Quantum bond vibrations in a C₂₈H₁₆ skeleton with seven six-membered rings

In a Su–Schrieffer–Heeger model without Coulomb terms, 28 π electrons in all, each of spin ½, move on 28 carbon atoms, bonded along 1–2–3–4–5–6–7–8–9–10–11–12–13–14–15–16–11, 1–22–21–20–3, 5–18–19–20, 7–28–27–26–9, 8–17–18, 10–23–24–25–26, 12–17. The one-electron matrix h has −t on each of the 34 bonds, and each t is the coordinate of its own untruncated oscillator, with the potential (t − 1)²/κ and the quantum ω. In units of an unstrained bond's hopping, κ = 1 and ω = 0.05. Enclose the ground energy E, counted from the free oscillators' zero-point energy.

Bounds are rounded outwards (lower ones down, upper ones up), and both terms of a bond's energy are rounded so as to lower it. The tables' gaps come from the printed numbers.

At t = 1, det(x + h) = (x − 1)²(x + 1)²(x²⁴ − 32x²² + 444x²⁰ − 3519x¹⁸ + 17664x¹⁶ − 58827x¹⁴ + 132300x¹² − 200390x¹⁰ + 199900x⁸ − 125251x⁶ + 45174x⁴ − 7933x² + 441). The occupied Hückel levels are −2.636, −2.344, −2.106, −2.010, −1.634, −1.527, −1.430, −1.233, −1.185, −1.000, −1.000, −0.790, −0.629, −0.310, which before rounding give −39.666. A Lewis structure that doubles 1–22, 2–3, 4–5, 6–7, 8–17, 9–26, 10–23, 11–16, 12–13, 14–15, 18–19, 20–21, 24–25, 27–28, at t = 2, gives E ≤ −14·3 = −42.

At any geometry the electrons' energy is at least −tr|X|, with X = h − μ, and tr|X| ≤ tr(A + XA⁻¹X)/2 for every matrix A > 0. That is quadratic in the t's, so H lies above a set of softened harmonic oscillators. For μ = 0 and a diagonal A, each atom adds −A/2. A bond gains −ct², with c the mean of 1/A on its two atoms, and its ground energy is −c/(1 − κc) + (ω/2)(√(1 − κc) − 1).
A = 2.6, as in McClelland's bound, gives E ≥ −28·1.3 − 34(0.625 + 0.0054) = −57.8336. Better, take A = 2.4 on the 16 atoms with two bonds and 2.8 on the twelve atoms with three bonds:
nine bonds of type 2–2: c = 5/12, 1 − κc = 7/12, energy −0.7143 − 0.006
14 bonds of type 2–3: c = 65/168, 1 − κc = 103/168, energy −0.6311 − 0.0055
eleven bonds of type 3–3: c = 5/14, 1 − κc = 9/14, energy −0.5556 − 0.005
So E ≥ −(16·2.4 + 12·2.8)/2 − 9·0.7203 − 14·0.6366 − 11·0.5606 = −57.5617.

From above, relaxing the bonds to t = 1 + κp, with p the bond order, moves the levels to −4.07, −3.69, −3.35, −3.18, −2.64, −2.46, −2.27, −1.98, −1.90, −1.63, −1.54, −1.32, −1.10, −0.63, at an elastic cost of 11.972. From the unrounded levels, that determinant gives E ≤ −51.554, and mixing in states with one phonon and one electron–hole pair gives E ≤ −51.624 (80 ms). The unrounded levels' HOMO–LUMO gap goes from 0.620 to 1.270. The tables give upper minus lower bound relative to the upper bound's gain over Hückel, here 11.958. The choice A = |X|, with μ at the Fermi level, makes the inequality exact at one geometry. At the relaxed one its diagonal is 2.20, 2.13, 2.49, 2.01, 2.49, 2.00, 2.47, 2.41, 2.43, 2.44, 2.43, 2.45, 2.15, 2.21, 2.20, 2.17, 2.34, 2.45, 2.04, 2.48, 2.14, 2.19, 2.12, 2.22, 2.12, 2.46, 2.15, 2.15. The first two rows are worked above, and each later bound is a separate certificate with a full matrix A.
A | E ≥ | gap
a number | −57.8336 | 52%
by number of bonds | −57.5617 | 50%
|X| with every t ≈ 1.58 | −52.526 | 7.5%
|X| at the relaxed geometry | −51.844 | 1.8%
optimized (20 ms) | −51.842 | 1.8%

At the relaxed geometry the comparison potential touches the true one and is convex, so for classical nuclei that geometry is the global minimum (to 10⁻⁶ in energy). The optimized A leaves frequencies of 0.46 to 0.80 times ω. Against the determinant it loses 0.288, 0.90% of that in the potential's minimum and 99.10% in zero-point energy, while the phonon admixture gains 0.070. Uncertified:
bonds | Hückel p | relaxed t | mean t in the lower bound
1–2 | 0.74 | 1.79 | 1.78
1–22 | 0.59 | 1.51 | 1.52
2–3 | 0.53 | 1.48 | 1.48
3–4 | 0.61 | 1.63 | 1.62
3–20 | 0.48 | 1.50 | 1.50
4–5 | 0.60 | 1.61 | 1.61
5–6 | 0.56 | 1.52 | 1.52
5–18 | 0.48 | 1.49 | 1.48
6–7 | 0.64 | 1.71 | 1.70
7–8 | 0.48 | 1.46 | 1.46
7–28, 26–27 | 0.49 | 1.41 | 1.42
8–9 | 0.51 | 1.46 | 1.46
8–17 | 0.59 | 1.65 | 1.63
9–10 | 0.54 | 1.57 | 1.56
9–26 | 0.53 | 1.56 | 1.55
10–11 | 0.44 | 1.39 | 1.40
10–23 | 0.61 | 1.62 | 1.62
11–12 | 0.55 | 1.59 | 1.58
11–16 | 0.60 | 1.60 | 1.59
12–13 | 0.59 | 1.59 | 1.58
12–17 | 0.46 | 1.42 | 1.42
13–14 | 0.70 | 1.71 | 1.71
14–15 | 0.63 | 1.61 | 1.61
15–16 | 0.69 | 1.71 | 1.71
17–18 | 0.49 | 1.47 | 1.47
18–19 | 0.62 | 1.63 | 1.63
19–20 | 0.60 | 1.62 | 1.61
20–21 | 0.54 | 1.48 | 1.49
21–22 | 0.73 | 1.79 | 1.78
23–24 | 0.66 | 1.67 | 1.67
24–25 | 0.67 | 1.66 | 1.66
25–26 | 0.60 | 1.63 | 1.62
27–28 | 0.78 | 1.85 | 1.84

one change | range of relaxed t | E ≥, relaxed A | E ≥, optimized A | E ≤ | gap
ω = 0.03 | as above | −51.729 | −51.728 | −51.596 | 1.1%
ω = 0.3 | as above | −53.290 | −53.208 | −51.917 | 11%
ω = 0.5 | as above | −54.447 | −54.241 | −52.108 | 17%
ω = 1 | as above | −57.339 | −56.662 | −52.487 | 33%
κ = 0.1 | 1.04 to 1.08 | −40.887 | −40.886 | −40.858 | 2.3%
κ = 0.2 | 1.09 to 1.16 | −42.105 | −42.105 | −42.051 | 2.3%
κ = 0.3 | 1.13 to 1.24 | −43.323 | −43.323 | −43.244 | 2.2%
κ = 1.2 | 1.46 to 2.03 | −54.284 | −54.280 | −54.029 | 1.7%
κ = 1.5 | 1.54 to 2.32 | −57.951 | −57.947 | −57.651 | 1.6%